Seven particles with an exponential well in two dimensions: the lowest level of each permutation symmetry

Seven particles of equal mass move in the two-dimensional continuum at zero total momentum, with H = Σpᵢ²/2m + Σv(rᵢⱼ) over 21 pairs and v(r) = −4 exp(−r). Units are ħ = m = 1. Functions of their positions are sorted by Young diagrams, from the symmetric [7] to the antisymmetric [1,1,1,1,1,1,1]. Bound the bottom E of the spectrum for each diagram. Which orderings follow?

Bounds and ranges are rounded outwards (lower ends down, upper ends up). Gaps come from the printed numbers.

Pairs. At zero total momentum H is the sum over pairs of ap² + v with a = 2/7 (Hall–Post), so an even pair is above that operator's lowest even level, and an odd pair above its lowest odd one (0 if there is none). These are at least −1.699 and −0.647. On average, even pairs outnumber odd ones by the diagram's content, Σ(column − row).
Stars. H is also half the sum, over each choice of a central particle, of the others moving independently around it in ap² + v with a = 1/6 (Lévy-Leblond). They must fill its levels as if each column of the diagram were one kind of fermion. Let Fₙ be the sum of the lowest n states; labels such as 1p count the levels within a partial wave. A column of length n then contributes [(7 − n)Fₙ + nFₙ₋₁]/2. The lowest states are at or above −2.000 (1s), −1.008 (1p ×2), −0.584 (2s) and −0.394 (1d ×2).
diagram | content | even, odd pairs | pairs: E ≥
[7] | 21 | 21, 0 | −35.68
[6,1] | 14 | 17.5, 3.5 | −32.00
[5,2] | 9 | 15, 6 | −29.37
[5,1,1] | 7 | 14, 7 | −28.32
[4,3] | 6 | 13.5, 7.5 | −27.79
[4,2,1] | 3 | 12, 9 | −26.22
[4,1,1,1] | 0 | 10.5, 10.5 | −24.64
[3,3,1] | 1 | 11, 10 | −25.16
[3,2,2] | −1 | 10, 11 | −24.11
[3,2,1,1] | −3 | 9, 12 | −23.06
[3,1,1,1,1] | −7 | 7, 14 | −20.96
[2,2,2,1] | −6 | 7.5, 13.5 | −21.48
[2,2,1,1,1] | −9 | 6, 15 | −19.90
[2,1,1,1,1,1] | −14 | 3.5, 17.5 | −17.27
[1,1,1,1,1,1,1] | −21 | 0, 21 | −13.59
Stars beat pairs for none of these; for [1,1,1,1,1,1,1] they give 3.5 F₆ ≥ −18.86.

Upper bounds come from one determinant for each column, a product that has exactly that symmetry because the columns fill nested sets of oscillator orbitals, the lowest being exp(−r²/2s), filled in the order x, y, xx, xy, …. With Q quanta, their internal kinetic energy is (Q + 6)/2s, and their potential energy is a sum of Talmi integrals Iₖ, the means of v in the densities r²ᵏ exp(−r²/2s). As v is concave in r², any tangent α + λr² lies above it, and that solvable problem bounds E from the same side (envelope theory). The gap to the best lower bound is relative to the size of the lower bound.
diagram | Q | ⟨V⟩ | s | E ≤ | envelope: E ≤ | gap
[7] | 0 | 21I₀ | 0.241 | −35.20 | −29.65 | 1.3%
[6,1] | 1 | (35/2)I₀ + (7/2)I₁ | 0.27 | −31.15 | −25.16 | 2.7%
[5,2] | 2 | (59/4)I₀ + (11/2)I₁ + (3/4)I₂ | 0.301 | −27.47 | −21.14 | 6.5%
[5,1,1] | 2 | 14I₀ + 7I₁ | 0.299 | −27.27 | −21.14 | 3.7%
[4,3] | 3 | (51/4)I₀ + 6I₁ + (9/4)I₂ | 0.333 | −24.15 | −17.53 | 13%
[4,2,1] | 3 | (23/2)I₀ + (17/2)I₁ + I₂ | 0.331 | −23.80 | −17.53 | 9.2%
[4,1,1,1] | 4 | (81/8)I₀ + 10I₁ − (11/8)I₂ + (9/4)I₃ | 0.367 | −21.06 | −14.28 | 15%
[3,3,1] | 4 | (39/4)I₀ + (17/2)I₁ + (11/4)I₂ | 0.365 | −20.68 | −14.28 | 18%
[3,2,2] | 4 | 9I₀ + 10I₁ + 2I₂ | 0.363 | −20.47 | −14.28 | 15%
[3,2,1,1] | 5 | (131/16)I₀ + (181/16)I₁ − (27/16)I₂ + (51/16)I₃ | 0.404 | −18.13 | −11.34 | 21%
[3,1,1,1,1] | 6 | (25/4)I₀ + (107/8)I₁ − (7/2)I₂ + (39/8)I₃ | 0.443 | −15.40 | −8.70 | 27%
[2,2,2,1] | 6 | 6I₀ + (99/8)I₁ − (3/4)I₂ + (27/8)I₃ | 0.442 | −15.14 | −8.70 | 30%
[2,2,1,1,1] | 7 | (79/16)I₀ + (221/16)I₁ − (63/16)I₂ + (99/16)I₃ | 0.488 | −12.93 | −6.34 | 35%
[2,1,1,1,1,1] | 8 | 3I₀ + 17I₁ − 8I₂ + 9I₃ | 0.536 | −10.56 | −4.23 | 39%
[1,1,1,1,1,1,1] | 11 | (173/8)I₁ − (39/2)I₂ + (207/8)I₃ − (53/4)I₄ + (25/4)I₅ | 0.736 | −5.21 | – | 62%

What follows. The bounds order 74 of the 105 pairs of diagrams, through chains of these steps: [7] is below [6,1]; [6,1] is below [5,2], [5,1,1] and [4,3]; [5,2] and [5,1,1] are below [4,2,1], [4,1,1,1], [3,3,1] and [3,2,2]; [4,3] is below [3,2,2], [3,2,1,1], [3,1,1,1,1] and [2,2,2,1]; [4,2,1] is below [3,2,1,1], [3,1,1,1,1], [2,2,2,1] and [2,2,1,1,1]; [4,1,1,1] is below [3,1,1,1,1], [2,2,1,1,1] and [2,1,1,1,1,1]; and more. The step from [7] to [6,1] costs between 3.2 and 4.6.